Where are the electrons of Fm³⁺?

The fermium ion Fm³⁺ has 97 electrons and a fixed nucleus, with H = Σᵢ(−½∇ᵢ² − 100/rᵢ) + W (continuum, nonrelativistic, atomic units), where W sums 1/rᵢⱼ over 4656 pairs. Let n count the electrons within R of the nucleus. Bound ⟨n⟩ in an exact ground state, of energy E, for R = 0.02, 0.067, 0.17, 0.47 and 2.3 bohr.

Bounds are rounded outwards (lower ones down, upper ones up). The gap and percentages come from the printed numbers.

The Hartree–Fock determinant [Rn] 5f¹¹ ⁴I° gives E ≤ −31281. So for any number t, a lower bound L on H + tn gives, in the ground state, t⟨n⟩ ≥ L − E ≥ L + 31281. Smearing the 97 electrons to Gaussians of width s lowers their repulsion, and their difference from a screening charge (charges q shaped like exp(−r²/a²)) has a positive Coulomb energy. Dropping that square gives Onsager's inequality W ≥ Σᵢu(rᵢ) − D, with u(r) = maxₛ[Σq erf(r/√(a² + s²))/r − 1/(√(2π)s)] and D = ΣΣqq′/√(π(a² + a′²)). That leaves independent electrons, whose lowest levels we add up. At t = 0, (q, a) = (3.8, 0.021), (14.8, 0.077), (37.7, 0.23), (39.1, 0.75) gives D ≤ 11988.27 (the unrounded sum of self-energies near 274, 1135, 2465, 813 and cross terms near 795, 700, 223, 2596, 866, 2120). At a few radii, with one term for each Gaussian and the smeared electron's self-energy last, adding the terms as rounded:

r | best s | u(r) | screened charge 100 − ru
0.01 | 0.011 | 171 + 214 + 185 + 59 − 36 = 593 | 94.1
0.03 | 0.016 | 113 + 202 + 183 + 59 − 25 = 532 | 84.0
0.1 | 0.034 | 38.0 + 134.2 + 172.3 + 58.4 − 11.7 = 391.2 | 60.9
0.3 | 0.081 | 12.7 + 49.3 + 115.4 + 55.5 − 4.9 = 228.0 | 31.6
1 | 0.28 | 3.80 + 14.80 + 37.70 + 36.08 − 1.42 = 90.96 | 9.0
3 | 1.2 | 1.27 + 4.93 + 12.56 + 13.00 − 0.33 = 31.43 | 5.7

Lower bounds on the filled levels of −½∇² − 100/r + u are 1s² −4423.80, 2s² −787.34, 2p⁶ −765.93, 3s² −206.95, 3p⁶ −195.82, 3d¹⁰ −174.58, 4s² −56.44, 4p⁶ −51.05, 4d¹⁰ −40.82, 4f¹⁴ −26.47, 5s² −13.94, 5p⁶ −11.68, 5d¹⁰ −7.61, 6s² −3.31, 6p⁶ −2.68, 5f¹¹ −2.66, so E ≥ −19776.46 − 11988.27 ≥ −31765. That gap, 484 or 1.5% of the upper bound's size, gets divided by t, so t can't be small, while a large t distorts the atom.

The term tn is a barrier of radius R for t > 0, which bounds the count from below, and a well for t < 0, which bounds it from above. The screening is refitted each time. The table has the best t tried from a round series, and, if that gives information, a smaller and a larger one.

R | t | L | count
0.02 | 1000 | −29846 | ≥ 1.4
0.02 | 2000 | −28120 | ≥ 1.5
0.02 | 5000 | −24374 | ≥ 1.3
0.02 | −1000 | −33893 | ≤ 2.7
0.02 | −2000 | −36267 | ≤ 2.5
0.02 | −5000 | −45658 | ≤ 2.9
0.067 | 200 | −29855 | ≥ 7.1
0.067 | 500 | −27341 | ≥ 7.8
0.067 | 1000 | −24338 | ≥ 6.9
0.067 | −200 | −33875 | ≤ 13.0
0.067 | −500 | −37488 | ≤ 12.5
0.067 | −1000 | −44857 | ≤ 13.6
0.17 | 70 | −29900 | ≥ 19.7
0.17 | 150 | −27976 | ≥ 22.0
0.17 | 300 | −25219 | ≥ 20.2
0.17 | −70 | −33810 | ≤ 36.2
0.17 | −150 | −36431 | ≤ 34.4
0.17 | −300 | −42157 | ≤ 36.3
0.47 | 20 | −30578 | ≥ 35.1
0.47 | 50 | −28947 | ≥ 46.6
0.47 | 100 | −26859 | ≥ 44.2
0.47 | −20 | −33005 | ≤ 86.2
0.47 | −50 | −35029 | ≤ 75.0
0.47 | −100 | −39179 | ≤ 79.0
2.3 | 15 | −30497 | ≥ 52.2
2.3 | 30 | −29402 | ≥ 62.6
2.3 | 70 | −26966 | ≥ 61.6
2.3 | −700 | −99662 | ≤ 97.7 (no information)

For the barrier of height 500 and radius 0.067, (q, a) = (3, 0.02), (14.2, 0.088), (36.6, 0.23), (41.6, 0.72) gives D ≤ 11214.17 and, per electron, the lower bounds 1s² −3984.55, 2s² −569.96, 2p⁶ −483.64, 3s² −166.22, 3d¹⁰ −158.34, 3p⁶ −149.70, 4s² −46.19, 4p⁶ −40.47, 4d¹⁰ −35.99, 4f¹⁴ −29.96, 5s² −10.81, 5p⁶ −8.68, 5d¹⁰ −6.11, 5f¹⁴ −2.85, 6s² −2.77, 6p³ −2.25, so H + tn ≥ −16126.43 − 11214.17 ≥ −27341. Hence ⟨n⟩ ≥ (−27341 + 31281)/500 ≥ 7.8.

For the well of depth 500 and radius 0.067, (q, a) = (3.1, 0.019), (17.1, 0.062), (38.4, 0.23), (36.5, 0.75) gives D ≤ 13086.60 and, per electron, the lower bounds 1s² −4857.84, 2p⁶ −1128.66, 2s² −1090.90, 3d¹⁰ −240.62, 3s² −230.68, 3p⁶ −217.58, 4s² −60.55, 4p⁶ −54.98, 4d¹⁰ −53.93, 4f¹⁴ −21.91, 5s² −15.00, 5p⁶ −12.70, 5d¹⁰ −10.53, 6s² −3.66, 6p⁶ −2.99, 5f¹¹ −2.20, so H + tn ≥ −24400.46 − 13086.60 ≥ −37488. Hence ⟨n⟩ ≤ (−37488 + 31281)/(−500) ≤ 12.5.

Taking the best rows, and that the count lies between 0 and 97:

R | subshells with ⟨r⟩ < R | determinant's count | certified count | enclosed charge 100 − ⟨n⟩
0.02 | 1s | 2.0 | 1.5 to 2.5 | 97.5 to 98.5
0.067 | 1s 2s 2p | 9.9 | 7.8 to 12.5 | 87.5 to 92.2
0.17 | 1s 2s 2p 3s 3p 3d | 27.5 | 22.0 to 34.4 | 65.6 to 78.0
0.47 | 1s 2s 2p 3s 3p 3d 4s 4p 4d 4f | 60.0 | 46.6 to 75.0 | 25.0 to 53.4
2.3 | 1s 2s 2p 3s 3p 3d 4s 4p 4d 4f 5s 5p 5d 5f 6s 6p | 96.0 | 62.6 to 97.0 | 3.0 to 37.4

The intervals span 50%, 47%, 45%, 47% and 36% of the determinant's counts. On average at most 34.4 electrons lie beyond 2.3 bohr.